An entropy bound for a polygonal well

(a) A particle in the plane has H = −∇² + N (ħ²/2m = 1), where N = max[|−3x − 2y|, |x − 3y|, |3x|]. Enclose its lowest energy E₀.
(b) As in (a), with N = max[|x − 3y|, |4x|, |3x + 2y|].
(c) As in (a), with N = max[|x − 3y|, |6x|, |3x + 2y|].

Bounds are rounded outwards (lower ones down, upper ones up). Percentage gaps come from the rounded numbers as printed.

(a) Cut the polygon N ≤ 1 into triangles from the origin, which come in opposite pairs. Half of the polygon's sides are
  −3x − 2y = 1 from (−1/3, 0) to (−1/11, −4/11): area 2/33, |∇N|² = 13
  x − 3y = 1 from (−1/11, −4/11) to (1/3, −2/9): area 7/99, |∇N|² = 10
  3x = 1 from (1/3, −2/9) to (1/3, 0): area 1/27, |∇N|² = 9
So its area is A = 2(2/33 + 7/99 + 1/27) = 100/297, and |∇N|² has the mean μ = 2(26/33 + 70/99 + 1/3)/(100/297) = 543/50.

The logarithmic Sobolev inequality and Gibbs's principle give βE₀ ≥ 2 + ln(πβ/Z) for every β > 0, where Z = ∫exp(−βN) = 2A/β². The best β makes the right side 3. The logarithmic Sobolev bound is E₀ ≥ 3(π/(2eA))^(1/3) = 3(297π/(200e))^(1/3) > 3.591.

The state exp(−aN²/2) has the energy μa + √(π/(4a)). The best width of the trial state gives E₀ ≤ 3(πμ/16)^(1/3) = 3(543π/800)^(1/3) < 3.862.

So 3.591 ≤ E₀ ≤ 3.862, a gap of 7.0% of the upper bound. A grid gives about 3.68 (uncertified).

(b) Half of the polygon's sides are
  x − 3y = 1 from (−1/11, −4/11) to (1/4, −1/4): area 5/88, |∇N|² = 10
  4x = 1 from (1/4, −1/4) to (1/4, 1/8): area 3/64, |∇N|² = 16
  3x + 2y = 1 from (1/4, 1/8) to (1/11, 4/11): area 7/176, |∇N|² = 13
So its area is A = 2(5/88 + 3/64 + 7/176) = 101/352, and |∇N|² has the mean μ = 2(25/44 + 3/4 + 91/176)/(101/352) = 1292/101.

The logarithmic Sobolev bound is E₀ ≥ 3(π/(2eA))^(1/3) = 3(176π/(101e))^(1/3) > 3.788.

The best width of the trial state gives E₀ ≤ 3(πμ/16)^(1/3) = 3(323π/404)^(1/3) < 4.078.

So 3.788 ≤ E₀ ≤ 4.078, a gap of 7.1% of the upper bound. A grid gives about 3.89 (uncertified).

(c) Half of the polygon's sides are
  x − 3y = 1 from (−1/11, −4/11) to (1/6, −5/18): area 17/396, |∇N|² = 10
  6x = 1 from (1/6, −5/18) to (1/6, 1/4): area 19/432, |∇N|² = 36
  3x + 2y = 1 from (1/6, 1/4) to (1/11, 4/11): area 5/264, |∇N|² = 13
So its area is A = 2(17/396 + 19/432 + 5/264) = 503/2376, and |∇N|² has the mean μ = 2(85/198 + 19/12 + 65/264)/(503/2376) = 10734/503.

The logarithmic Sobolev bound is E₀ ≥ 3(π/(2eA))^(1/3) = 3(1188π/(503e))^(1/3) > 4.19.

The best width of the trial state gives E₀ ≤ 3(πμ/16)^(1/3) = 3(5367π/4024)^(1/3) < 4.84.

So 4.19 ≤ E₀ ≤ 4.84, a gap of 13% of the upper bound. A grid gives about 4.46 (uncertified).